The Hartree–Fock weight in OHCHCHCHCHCHCHBH₂, from energy moments

C₆H₉BO is the planar all-trans zigzag OH–CH–CH–CH–CH–CH–CH–BH₂, numbered 1 to 8 in that order. Its chain bonds lie in the yz plane at ±30° to +y, with the even atoms towards +z, and all its angles are 120°, with the zigzag continued by the H on O1. It has O1–C2 = 1.34, C2–C3 = 1.36, C3–C4 = 1.44, C4–C5 = 1.37, C5–C6 = 1.44, C6–C7 = 1.37, C7–B8 = 1.53, O–H = 0.97, C–H = 1.09 and B–H = 1.19 Å. Ĥ is the Coulomb Hamiltonian of 8 π electrons (50 more are frozen) in 8 orbitals: π₁² π₂² π₃² π₄² of Hartree–Fock (RHF) in cc-pVDZ, and the 4 virtual π combinations closest to the STO-3G space. Its rounded integrals define a finite-basis problem, not the continuum one. Energies are in mEh, with totals counted from E(RHF) = −331.946 Eh. The Fock levels are π₁ −594 (75% on O1), π₂ −462, π₃ −381, π₄ −275 (23% on C5), π₅ 134 (25% on B8), π₆ 251 (32% on B8), π₇ 357 and π₈ 424 (24% on C6). Percentages are uncertified weights of orbitals on atoms and, below, of vectors in excitations i → a of the RHF determinant (only the largest are listed).

ψ is the lowest of 1764 ¹A′ states (in Cs), with energy E₀. Bound w = |⟨Φ|ψ⟩|², for the RHF determinant Φ, from its Lanczos coefficients a_k (diagonal) and b_k, which encode its energy moments, and a sharp floor under the second level. Bounds are rounded outwards. Widths are taken from the printed bounds; other table entries, intermediate steps and diagnostics use unrounded values.

As exceptions, (V/D)², the share of the variance and the share of the slack come from the printed numbers.

The second ¹A′ level (33% π₄ → π₅), rounded down, is β = 190. A verified Cholesky factorization of Ĥ − β plus a rank-one term proves that only ψ lies below it (this step needs the whole matrix, and is not timed below). So w is Φ's whole weight below 190. These are the heaviest excitations in ψ, each with the norm V and mean energy D of its part of ĤΦ, and the first-order weight (V/D)² (all uncertified):
excitation | coupling V | energy D | (V/D)² | weight in ψ
π₄² → π₅² | 48 | 495 | 0.0094 | 0.012
π₂ π₄ → π₅ π₈ | 55 | 1022 | 0.0029 | 0.0079
π₃ π₄ → π₅ π₆ | 52 | 800 | 0.0042 | 0.0065
π₃ π₄ → π₅ π₇ | 39 | 914 | 0.0018 | 0.0060
π₄² → π₅ π₆ | 23 | 691 | 0.0011 | 0.0046

Their V² make up 19% of the variance, b₁² = 228.58². With a₁ = 0, Cantelli's inequality gives w ≥ 190²/(190² + 228.58²) ≈ 0.408. Next, a₂ = 798.27, so the Ritz values are 399.135 ∓ √(399.135² + 228.58²) = −60.82 and 859.09. As E₀ is below the first, averaging (Ĥ − 859.09)² in Φ gives w ≤ (228.58² + 859.09²)/919.91² ≈ 0.934 (Gauss). For the other side, the pivots of the Lanczos matrix minus β start from d₁ = −190, with d₂ = 798.27 − 190 + 228.58²/190 = 883.3. Closing the chain with a* = β + b₂²/d₂ = 190 + 381.41²/883.3 = 354.7 makes β an eigenvalue, with the levels −92.4, 190 and 1055.4 (Gauss–Radau) and the lowest eigenvector (1, −0.4043, 0.3449). No spectrum with these moments has less weight below β (Chebyshev–Markov–Stieltjes), so w ≥ 1/(1 + 0.4043² + 0.3449²) ≈ 0.779.

Repeating this for 10 steps (14 ms to find a_k and b_k), the lowest levels also enclose E₀ (Lehmann, Ritz). The last column uses the uncertified w = 0.8961:
k | a_k | b_k | d_k | a* | E₀ ≥ | E₀ ≤ | w ≥ | w ≤ | width/(1 − w)
1 | 0 | 229 | −190 | −85 | −275.0 | 0 | 0.408 | 1 | 5.7
2 | 798 | 381 | 883 | 355 | −92.5 | −60.8 | 0.779 | 0.934 | 1.5
3 | 1323 | 606 | 969 | 569 | −75.0 | −68.5 | 0.869 | 0.912 | 0.41
4 | 1569 | 828 | 1000 | 876 | −72.2 | −70.2 | 0.888 | 0.905 | 0.16
5 | 1769 | 911 | 893 | 1120 | −71.56 | −70.85 | 0.8934 | 0.9004 | 0.067
6 | 2157 | 1073 | 1037 | 1301 | −71.38 | −71.10 | 0.8952 | 0.8984 | 0.031
7 | 2053 | 916 | 752 | 1306 | −71.324 | −71.227 | 0.8957 | 0.8971 | 0.013
8 | 2165 | 1058 | 859 | 1493 | −71.309 | −71.273 | 0.89592 | 0.89646 | 0.0052
9 | 2411 | 1103 | 918 | 1516 | −71.304 | −71.290 | 0.89600 | 0.89622 | 0.0021
10 | 2526 | 1153 | 1010 | 1506 | −71.3016 | −71.2967 | 0.896032 | 0.896119 | 0.00084

At k = 3, 63% of the slack is in the lower bound, whose spectrum puts 0.067 at 190. The true second level has 0.00016, and the heaviest excited levels have 0.014 at 196 (50% π₄ → π₅), 0.0076 at 388 (28% π₄² → π₅²) and 0.0073 at 519 (19% π₂ π₄ → π₅²), uncertified. Lowering β to 59 or −19 would leave w ≥ 0.783 or 0.463. Knowing E₀ = −71.30 would give Eckart's w ≥ 190/261.30 ≈ 0.727, and Gordon's w ≤ 1/(1 + (71.30/228.58)²) ≈ 0.912, and then [0.876, 0.902] at k = 2, [0.8926, 0.8981] at k = 3 and [0.8951, 0.8969] at k = 4.

Varying O1–C2, with new orbitals each time:
O1–C2 | b₁ | a₂ | b₂ | β | w ≥ (Cantelli) | w at k = 2 | w later | heaviest excitation
1.20 Å | 227 | 854 | 407 | 184 | 0.396 | [0.777, 0.942] | [0.9026, 0.9065] at k = 6 | 0.96% π₄² → π₅²
1.34 Å | 229 | 798 | 381 | 190 | 0.408 | [0.779, 0.934] | [0.8952, 0.8984] at k = 6 | 1.2% π₄² → π₅²
1.50 Å | 230 | 766 | 365 | 186 | 0.395 | [0.773, 0.929] | [0.8906, 0.8934] at k = 6 | 1.4% π₄² → π₅²
1.60 Å | 231 | 756 | 360 | 185 | 0.391 | [0.771, 0.927] | [0.8891, 0.8916] at k = 6 | 1.5% π₄² → π₅²

So w falls at each step up to 1.50 Å.